Certifying the spin gap of an open chain of 5 sites in the Hubbard model

The five sites have one orbital each, and the four bonds are 1–2–3–4–5. The Hamiltonian is H = −t Σ hᵢⱼ + U Σ nᵢ↑nᵢ↓, where hᵢⱼ = Σσ (c†ᵢσ cⱼσ + h.c.) hops along a bond. Here t = 1 and U = 2, so energies are in units of t.

For five electrons in this finite lattice model, E(S) is the lowest energy with total spin S. Which spin lies lowest, and by how much?

Bounds are rounded outwards (lower ones down, upper ones up, after a tiny safety margin that can shift even round values). Gaps and percentages come from the rounded numbers.

The one-electron levels are ±1.732, ±1 and 0, so five free electrons leave an open shell, with one in the orbital at 0. That level is spanned by |1⟩ − |3⟩ + |5⟩. Sites 1, 3 and 5 form one sublattice, against two in the other, so Lieb's theorem gives S = 1/2, but not the size of the gap.

S | multiplets | free electrons | E(S) ≤ (numerical eigenvector)
1/2 | 75 | −5.46 | −3.554
3/2 | 24 | −3.46 | −2.225
5/2 | 1 | 0.00 | 0.001

The trial states suggest Δ = E(3/2) − E(1/2) ≈ 1.329, but a positive lower bound on Δ needs a lower bound on E(3/2) above −3.554. We minimize ⟨H⟩ over moments for which ⟨A†B⟩ is a positive semidefinite matrix, and verify the dual solution in interval arithmetic. The sector enters as ⟨A†Z⟩ = 0 for Z = Σnᵢ − 5 and the total Sᶻ − S and S⁺, which annihilate a multiplet's top state. Operators that lead to an impossible sector are set to annihilate the state. Moments are averaged over particle–hole conjugation and the symmetry (1↔5, 2↔4). Rung 0 draws A and B from 1, cᵢσ, nᵢ, nᵢ↑nᵢ↓, cᵢ↑cᵢ↓ and the spins Sᵢ, and each later rung adds a family, all together with adjoints, spin-rotated images and i ↔ j.

rung | added | moments | seconds | E(1/2) ≥ | E(3/2) ≥ | Δ ≥ | Δ ≤
0 | – | 52 and 52 | 0.06 | −5.465 | −3.465 | 0.089 | 3.240
1 | nᵢ↓cᵢ↑ on the 5 sites | 68 and 68 | 0.06 | −3.688 | −2.358 | 1.196 | 1.463
2 | Sᶻᵢcⱼ↑ + S⁻ᵢcⱼ↓ on the 4 bonds | 108 and 108 | 0.09 | −3.592 | −2.248 | 1.306 | 1.367
3 | Sᶻᵢcₖ↑ + S⁻ᵢcₖ↓ on the 3 pairs i, k two bonds apart | 150 and 150 | 0.1 | −3.579 | −2.235 | 1.319 | 1.354
4 | nᵢcⱼ↑ on the 4 bonds | 208 and 208 | 0.2 | −3.570 | −2.226 | 1.328 | 1.345
5 | c†c and cc on all 10 pairs (the D, Q and G conditions) | 274 and 274 | 0.3 | −3.563 | −2.226 | 1.328 | 1.338

Rung 0 is the first to prove Δ > 0, and the last bracket is 0.75% as wide as the expected gap. For the other spins, a certified diagonalization gives E(5/2) ≥ −0.001. So the ground state is a doublet, and these bounds put every other spin at least 1.328 higher. Here the sectors are small enough for verified Cholesky factorizations of H − E. With the numerical eigenvectors they give −3.5542 ≤ E(1/2) ≤ −3.5541 and −2.2251 ≤ E(3/2) ≤ −2.2250, so 1.3290 ≤ Δ ≤ 1.3292. The differences of each rung's two lower bounds, 1.330, 1.344, 1.344, 1.344 and 1.337 from rung 1 on, are only estimates. At rung 5, a rotation-invariant mixture with only ⟨S²⟩ ≥ 15/4 has 123 moments and gives E(3/2) ≥ −2.332, a loss of 0.106. Keeping Sᶻ = 3/2 but dropping the condition on S⁺ gives −2.226, with no loss at these digits.

Some uncertified moments at rung 5, beside the symmetry-averaged trial states', are:

moment | S = 1/2, optimum | S = 1/2, trial | S = 3/2, optimum | S = 3/2, trial
⟨Sᶻ₁⟩ | 0.210 | 0.211 | 0.444 | 0.444
⟨Sᶻ₂⟩ | −0.063 | −0.066 | 0.248 | 0.248
⟨Sᶻ₃⟩ | 0.205 | 0.210 | 0.116 | 0.116
⟨h₁₂⟩ | 1.437 | 1.446 | 0.457 | 0.457
⟨h₂₃⟩ | 1.080 | 1.075 | 1.136 | 1.136
electrons per orbital at −1.732 | 1.940 | 1.941 | 1.895 | 1.895
electrons per orbital at −1.000 | 1.889 | 1.892 | 1.043 | 1.043
electrons per orbital at 0.000 | 1.000 | 1.000 | 1.000 | 1.000
electrons per orbital at 1.000 | 0.111 | 0.108 | 0.957 | 0.957
electrons per orbital at 1.732 | 0.060 | 0.059 | 0.105 | 0.105

For other values of U the first rungs give these lower bounds on Δ.

U | E(1/2) ≤ | E(3/2) ≤ | difference | rung 1 | rung 2 | rung 3 | rung 4 | rung 5
−8 | −18.725 | −10.882 | 7.843 | 7.565 | 7.701 | 7.789 | 7.834 | 7.842
−2 | −8.166 | −5.135 | 3.031 | 2.946 | 2.994 | 3.018 | 3.030 | 3.030
1 | −4.402 | −2.775 | 1.627 | 1.577 | 1.617 | 1.624 | 1.626 | 1.626
4 | −2.417 | −1.500 | 0.917 | 0.704 | 0.892 | 0.902 | 0.914 | 0.916
8 | −1.382 | −0.855 | 0.527 | 0.358 | 0.520 | 0.523 | 0.525 | 0.526
16 | −0.721 | −0.445 | 0.276 | 0.194 | 0.274 | 0.274 | 0.275 | 0.275